A sum of squares for two coupled anharmonic coordinates

(a) A particle in two dimensions has H = −∇² + V with V = y⁴/4 + xy²/4 + x²/4 − xy/4 (ħ²/2m = 1). E₀ is its lowest energy. Enclose E₀ between a sum of squares and a Gaussian.
(b) As in (a), with V = y⁴/4 + xy²/4 + x²/4 − xy/2.

Bounds are rounded outwards (lower ones down, upper ones up). Gaps and percentages come from the rounded numbers as printed.

(a) For any real vector field W, H = ΣAᵢ†Aᵢ + U with Aᵢ = ∂ᵢ + Wᵢ and U = V + div W − |W|². So E₀ ≥ min U.

W = (x/4, y/4) has div W = 1/2 and |W|² = x²/16 + y²/16, so
  U = y⁴/4 + xy²/4 + 3x²/16 − xy/4 − y²/16 + 1/2
    = (1/4)(y² + x/2 − 5/8)² + (1/8)(x − y + 5/8)² + (1/8)(y + 5/8)² + 39/128
and E₀ ≥ 39/128 > 0.304.

W = (2x/5 − y/8 + 1/5, −x/8 + 11y/20 + 1/20) has div W = 19/20 and |W|² = 281x²/1600 − 19xy/80 + 509y²/1600 + 59x/400 + y/200 + 17/400, so
  U = y⁴/4 + xy²/4 + 119x²/1600 − xy/80 − 509y²/1600 − 59x/400 − y/200 + 363/400
    = (1/4)(y² + x/2 − 103/160)² + (19/1600)(x − 10y/19 + 43/76)² + (7/15200)(y + 9/4)² + 81691/102400
and E₀ ≥ 81691/102400 > 0.797.

Upper bound. Let ψ² be Gaussian with covariance C = [[α, κ], [κ, β]] and mean (x₀, y₀), so that its kinetic energy is tr C⁻¹/4. Here ⟨V⟩ = y₀⁴/4 + 3y₀²β/2 + 3β²/4 + x₀y₀²/4 + x₀β/4 + y₀κ/2 + x₀²/4 + α/4 − x₀y₀/4 − κ/4. With α = 1, β = 1/2, κ = 0, x₀ = −1/4 and y₀ = 0, E₀ ≤ (1/4 + 1/2) + (3/16 − 1/32 + 17/64) = 75/64 < 1.172.

So 0.797 ≤ E₀ ≤ 1.172, a gap of 33% of the zero-point energy (1.15). Numerically (uncertified) E₀ ≈ 1.1171. On the same scale the lower bounds 0.304 and 0.797 miss it by 71% and 28%, and the upper by 4.8%.

(b) W = (0, y/3) has div W = 1/3 and |W|² = y²/9, so
  U = y⁴/4 + xy²/4 + x²/4 − xy/2 − y²/9 + 1/3
    = (1/4)(y² + x/2 − 11/9)² + (3/16)(x − 4y/3 + 22/27)² + (1/6)(y + 11/9)² − 67/162
and E₀ ≥ −67/162 > −0.414.

W = (3x/10 − 3y/10 + 3/10, 3y/5 − 3x/10) has div W = 9/10 and |W|² = 9x²/50 − 27xy/50 + 9y²/20 + 9x/50 − 9y/50 + 9/100, so
  U = y⁴/4 + xy²/4 + 7x²/100 + xy/25 − 9y²/20 − 9x/50 + 9y/50 + 81/100
    = (1/4)(y² + x/2 − 51/50)² + (3/400)(x + 8y/3 + 5)² + (1/150)(y − 3/2)² + 1737/5000
and E₀ ≥ 1737/5000 > 0.347.

W = (y²/5 + 2x/5 − y/5 + 1/5, −x/5 + 3y/5 + 1/5) has div W = 1 and |W|² = y⁴/25 + 4xy²/25 − 2y³/25 + x²/5 − 2xy/5 + 12y²/25 + 2x/25 + 4y/25 + 2/25, so
  U = 21y⁴/100 + 9xy²/100 + 2y³/25 + x²/20 − xy/10 − 12y²/25 − 2x/25 − 4y/25 + 23/25
    = (21/100)(y² + 3x/14 + 4y/21 − 29/21)² + (113/2800)(x − 164y/113 + 62/113)² + (5/678)(y + 1)² + 1/2
and E₀ ≥ 1/2 = 0.5.

Upper bound. Here ⟨V⟩ = y₀⁴/4 + 3y₀²β/2 + 3β²/4 + x₀y₀²/4 + x₀β/4 + y₀κ/2 + x₀²/4 + α/4 − x₀y₀/2 − κ/2. With α = 4/3, β = 2/3, κ = 1/3, x₀ = −2/3 and y₀ = −1/3, E₀ ≤ (3/14 + 3/7) + (145/324 − 5/27 + 4/9 − 5/18) = 2431/2268 < 1.072.

So 0.500 ≤ E₀ ≤ 1.072, a gap of 39% of the zero-point energy (1.48). Numerically (uncertified) E₀ ≈ 1.0235. On the same scale the lower bounds −0.414, 0.347 and 0.500 miss it by 97%, 46% and 35%, and the upper by 3.3%.